The third electron miniband of a CdTe/CdMgTe superlattice with eight layers in 17.6 nm

At zero in-plane momentum, an electron's envelope u(z) has H = −(d/dz) p (d/dz) + V, with p = (38.1/m) meV nm² for a relative mass m. These model layers repeat without end:

layer | material | d (nm) | V (meV) | m
1 | Cd0.7Mg0.3Te | 2 | 360 | 0.12
2 | CdTe | 3 | 0 | 0.1
3 | Cd0.7Mg0.3Te | 0.8 | 360 | 0.12
4 | CdTe | 3 | 0 | 0.1
5 | Cd0.7Mg0.3Te | 0.8 | 360 | 0.12
6 | CdTe | 2 | 0 | 0.1
7 | Cd0.7Mg0.3Te | 2 | 360 | 0.12
8 | CdTe | 4 | 0 | 0.1

Enclose miniband 3 for all Bloch vectors, in meV.

All bounds are rounded outwards (lower ones down, upper ones up). Widths, gaps and percentages come from the printed bounds.

A free (Neumann) cut lets u jump, so it can only lower the levels. A hard (Dirichlet) one forces u = 0, and can only raise them. Neither leaves any dependence on the Bloch vector. Cutting all eight interfaces leaves boxes with levels V + p(jπ/d)², from j = 0 if free and j = 1 if hard. Here p ≈ 317.50, 381.00, 317.50, 381.00, 317.50, 381.00, 317.50, 381.00 and pπ²/d² ≈ 783.40, 417.81, 4896.2, 417.81, 4896.2, 940.08, 783.40, 235.02. Rounded outwards, the free levels start 0, 0, 0, 0 and the hard ones 236, 418, 418, 941.

Cutting through the middles of layers 1, 3, 5 and 7 leaves four wells.

between layers | lowest free levels ≥ | lowest hard levels ≤
1 and 3 | 84.2, 389.3 | 200.0, 798.7
3 and 5 | 65.1, 397.4 | 247.2, 995.8
5 and 7 | 121.8 | 337.9
7 and 1 | 78.1, 293.3 | 112.9, 451.0

Sorted, these put miniband 3 in [84.2, 247.2] and miniband 4 above 121.8, which doesn't separate them.

Each level is certified by a count. A layer's solution with end values u and w gives ⟨H − E⟩ = a(u² + w²) − 2buw, where q = √(|E − V|/p), a = pq cot qd and b = pq/sin qd (hyperbolic if E < V). Adding these forms gives an exact Schur complement, a cyclic matrix in which neighbouring interfaces couple by −b (the last by +b if u is antiperiodic). So the levels below E number Σ ⌊qd/π⌋, over layers with E > V, plus that matrix's negative pivots (Wittrick–Williams).

By Floquet theory the bottom of miniband 3 is the third periodic level. At E = 147.2, with p and q unrounded in the later columns:

layer | E − V | q | qd | a | b
1 | −212.8 | 0.8187 | 1.637 | 280.37 | 105.08
2 | 147.2 | 0.6216 | 1.865 | −71.68 | 247.43
3 | −212.8 | 0.8187 | 0.655 | 452.06 | 369.86
4 | 147.2 | 0.6216 | 1.865 | −71.68 | 247.43
5 | −212.8 | 0.8187 | 0.655 | 452.06 | 369.86
6 | 147.2 | 0.6216 | 1.243 | 80.50 | 250.13
7 | −212.8 | 0.8187 | 1.637 | 280.37 | 105.08
8 | 147.2 | 0.6216 | 2.486 | −308.11 | 388.61

From the interface before layer 1, the diagonal is −27.74, 208.69, 380.38, 380.38, 380.38, 532.56, 360.87, −27.74 and the corner entry −388.61. These rounded entries have pivots −27.7, 607, 279, −109, 942, 387, 199, 13.0, of the same signs as the exact ones, so the count is 0 + 2 = 2 and the bottom is above 147.2.

The top of miniband 3 is the third antiperiodic level. At E = 154.7:

layer | E − V | q | qd | a | b
1 | −205.3 | 0.8041 | 1.608 | 276.638 | 106.516
2 | 154.7 | 0.6372 | 1.912 | −86.107 | 257.595
3 | −205.3 | 0.8041 | 0.643 | 450.168 | 370.768
4 | 154.7 | 0.6372 | 1.912 | −86.107 | 257.595
5 | −205.3 | 0.8041 | 0.643 | 450.168 | 370.768
6 | 154.7 | 0.6372 | 1.274 | 74.137 | 253.844
7 | −205.3 | 0.8041 | 1.608 | 276.638 | 106.516
8 | 154.7 | 0.6372 | 2.549 | −360.445 | 434.581

From the interface before layer 1, the diagonal is −83.807, 190.531, 364.061, 364.061, 364.061, 524.305, 350.775, −83.807 and the corner entry 434.581. These rounded entries have pivots −83.8, 326, 160, −493, 499, 249, 91.7, −5.9, of the same signs as the exact ones, so the count is 0 + 3 = 3 and the top is below 154.7.

Bisecting on the same count gives the levels for each choice of cut:

cut at | bottom ≥ | top ≤ | excess over the last row's width | time
every interface | 0 | 418 | 5556% | –
every barrier | 84.2 | 247.2 | 2106% | 1.4 s
middle of layer 1 only | 140.6 | 160.3 | 167% | 0.2 s on average
middle of layer 2 only | 135.8 | 222.2 | 1069% | –
middle of layer 3 only | 103.0 | 175.8 | 885% | –
middle of layer 4 only | 101.4 | 186.8 | 1056% | –
middle of layer 5 only | 141.3 | 210.6 | 838% | –
middle of layer 6 only | 142.0 | 176.9 | 372% | –
middle of layer 7 only | 143.5 | 156.2 | 72% | –
middle of layer 8 only | 99 | 231 | 1686% | –
no cut | 147.29 | 154.68 | – | 0.2 s

The free cut in layer 3 loses about 44 at the bottom. Adding γu² just after it and subtracting γu² just before it changes nothing in the uncut crystal, but makes the bound 136.98 at γ = −320, 147.29 at γ = −640 and 140.49 at γ = −1300 meV nm. These γ are chosen from the uncut crystal's edge state, as about half, once and twice its p(du/dz)/u ≈ −642 there.

With no cut, the bottom is also at most 147.30 and the top at least 154.67, so the width lies in [7.37, 7.39]. Miniband 2 ends in [98.96, 98.97], so the gap below lies in [48.32, 48.34]. Miniband 4 starts in [231.98, 231.99], so the gap above lies in [77.30, 77.32].